Is there a complete gap above band 1 of a face-centred cubic lattice with space group F4̄3m?

An atom in the infinite continuum has H = −∇² + V with

V = −3 cos x cos y cos z − 4 sin x sin y sin z.

Lengths are in units of a/2π and energies of (2πħ/a)²/2m, for a cube of side a. Reciprocal vectors G = (h, j, l) have integer entries that are all even or all odd, and |G|² = h² + j² + l². Bound Δ = min E₂(k) − max E₁(k), over the whole Brillouin zone of the primitive cell.

Bounds are rounded outwards (lower ones down, upper ones up), and squared distances are rounded up. Percentages and bounds on Δ come from the printed numbers, unless marked “before rounding” or “by slope”.

Term by term V ≥ −(3×1 + 4×1) = −7, and subdividing the cell proves V ≥ v = −4.01. Treated as separate oscillators (uncertified), the wells give Δ ≈ 0.43.

well at (in units of π) | per primitive cell | V | curvatures κ | quanta √(2κ) | lowest level
(1/2, 1/2, 1/2) | 1 | −4.00 | 4.00, 4.00, 4.00 | 2.83, 2.83, 2.83 | 0.25
(0, 0, 0) | 1 | −3.00 | 3.00, 3.00, 3.00 | 2.45, 2.45, 2.45 | 0.68

Symmetry and time reversal leave 1/48 of the zone, a polyhedron with corners Γ = (0, 0, 0), L = (1/2, 1/2, 1/2), X = (1, 0, 0), U = (1, 1/4, 1/4), K = (3/4, 3/4, 0) and W = (1, 1/2, 0), where |k|² ≤ 5/4. Plane waves up to a cutoff give upper bounds. On the rest H(k) ≥ d(G) = (|G| − |k|max)² − 4.01. If every d exceeds 1.3, subtracting Σ V|G⟩⟨G|V/(d − 1.3) over them (Schur) gives a lower matrix, whose levels below 1.3 are lower bounds at every k. Where a coarse search puts the edges, the two matrices give:

G² up to | waves | least d | E₁ at W | E₂ at X
8 | 27 | (√11 − 1.12)² − 4.01 ≈ 0.8 | ≤ −0.257, no lower bound | ≤ 0.170, no lower bound
16 | 65 | (√19 − 1.12)² − 4.01 ≈ 6.5 | [−0.371, −0.357] | [0.0423, 0.0496]
27 | 169 | (√32 − 1.12)² − 4.01 ≈ 16.6 | [−0.362806, −0.362770] | [0.046502, 0.046520]

With 169 waves, the symmetry points and corners show that Δ ≤ 0.047 + 0.363 = 0.41:

k | levels for V = 0 | E₁ | E₂
Γ | 0, 3 (×8) | [−0.896, −0.895] | [1.227, 1.228]
L | 3/4 (×2) | [−0.565, −0.564] | [0.247, 0.248]
X | 1 (×2) | [−0.368, −0.367] | [0.046, 0.047]
W | 5/4 (×4) | [−0.363, −0.362] | [0.059, 0.060]
U | 9/8 (×3) | [−0.390, −0.388] | [0.083, 0.084]

In between, use that H(k) − |k|² is affine in k. Cut the domain into eight cells and freeze the lowest state of each centre. Its energy is at least E₁ and convex in k, so the corners prove E₁ ≤ −0.107:

corners (worst 6 cells) | top Ritz value there
Γ, L, K, (1/2, 1/4, 0) | −0.716, −0.380, −0.107, −0.666
Γ, X, (1/2, 1/8, 1/8), (1/2, 1/4, 0) | −0.803, −0.126, −0.696, −0.671
(1/2, 1/8, 1/8), L, U, (1/2, 1/4, 0) | −0.647, −0.435, −0.186, −0.623
(1/2, 1/8, 1/8), X, U, (1/2, 1/4, 0) | −0.649, −0.229, −0.191, −0.628
(1/2, 1/4, 0), L, U, W | −0.508, −0.456, −0.275, −0.197
(1/2, 1/4, 0), L, K, W | −0.517, −0.441, −0.294, −0.203

For E₂, cut the domain afresh, and in each cell add to the lower matrix a large multiple of the projector on the centre's lowest state. That has rank one, so the least eigenvalue μ is still at most E₂. For any point c, μ − |k − c|² is concave in k, so its least value at the corners bounds the whole cell. With rounded entries this gives E₂ ≥ −0.099:

corners (worst 6 cells) | μ there | c | squared distance to c | least difference
Γ, L, K, W | 1.196, 0.161, 0.037, −0.058 | (0.86, 0.5, 0.14) | 1.010, 0.260, 0.095, 0.040 | −0.099
(1/2, 0, 0), X, (1/2, 1/8, 1/8), (1/2, 1/4, 0) | 0.616, −0.084, 0.568, 0.529 | X | 0.250, 0, 0.282, 0.313 | −0.084
(1/2, 1/8, 1/8), X, U, (1/2, 1/4, 0) | 0.546, −0.050, −0.036, 0.510 | (1, 0.11, 0.11) | 0.251, 0.025, 0.040, 0.282 | −0.076
(1/2, 1/8, 1/8), L, U, (1/2, 1/4, 0) | 0.549, 0.167, −0.044, 0.509 | (0.89, 0.3, 0.3) | 0.214, 0.233, 0.018, 0.245 | −0.066
(1/2, 1/4, 0), L, U, W | 0.447, 0.217, 0.005, −0.024 | (0.89, 0.46, 0.15) | 0.219, 0.277, 0.067, 0.037 | −0.062
(1/2, 1/4, 0), X, U, W | 0.414, 0.004, 0.026, 0.020 | (1, 0.23, 0) | 0.251, 0.053, 0.063, 0.073 | −0.053

Conversely, E₁ ≥ −0.362806 at W and E₂ ≤ 0.046520 at X, so Δ ≤ 0.409326. The slack is the distance to that, as a share of its size. Now bisect the worst cell repeatedly, each half keeping its parent's bound if that is better. Here the corner values and distances aren't rounded. For comparison, the last column uses only that √(E + 4.01) has slope at most 1 in k, with at least as many cells.

cells | max E₁ ≤ | min E₂ ≥ | Δ ≥ | slack | time | Δ ≥, by slope
3 + 3 | −0.088 | −0.104 | −0.016 | 104% | 0.2 s | −5.357
8 + 8 | −0.107 | −0.098 | 0.009 | 98% | 0.6 s | −3.509
40 + 40 | −0.263 | −0.002 | 0.261 | 36% | 3.6 s | −1.616
200 + 200 | −0.353 | 0.044 | 0.397 | 3.0% | 16 s | −0.575
800 + 800 | −0.362736 | 0.046502 | 0.409238 | 0.021% | 64 s | −0.114

So 0.409238 ≤ Δ ≤ 0.409326, and the gap is complete. Before rounding, the cutoff's uncertainty in the two levels behind the upper bound makes up 60% of this interval. Discarding the cells whose bounds rule them out puts the minimum within 0.089 of X, up to symmetry. The oscillator estimate is about 1.1 times the gap.

The same proof at other depths gives:

V scaled by | max E₁ | min E₂ | Δ
0.25 | [0.952, 0.955] | [0.839, 0.842] | [−0.116, −0.110]
0.5 | [0.572, 0.582] | [0.692, 0.696] | [0.110, 0.124]
0.75 | [0.130, 0.139] | [0.393, 0.396] | [0.254, 0.266]
1 | [−0.362806, −0.362736] | [0.046502, 0.046520] | [0.409238, 0.409326]

The gap opens between 0.25 and 0.5 times this depth.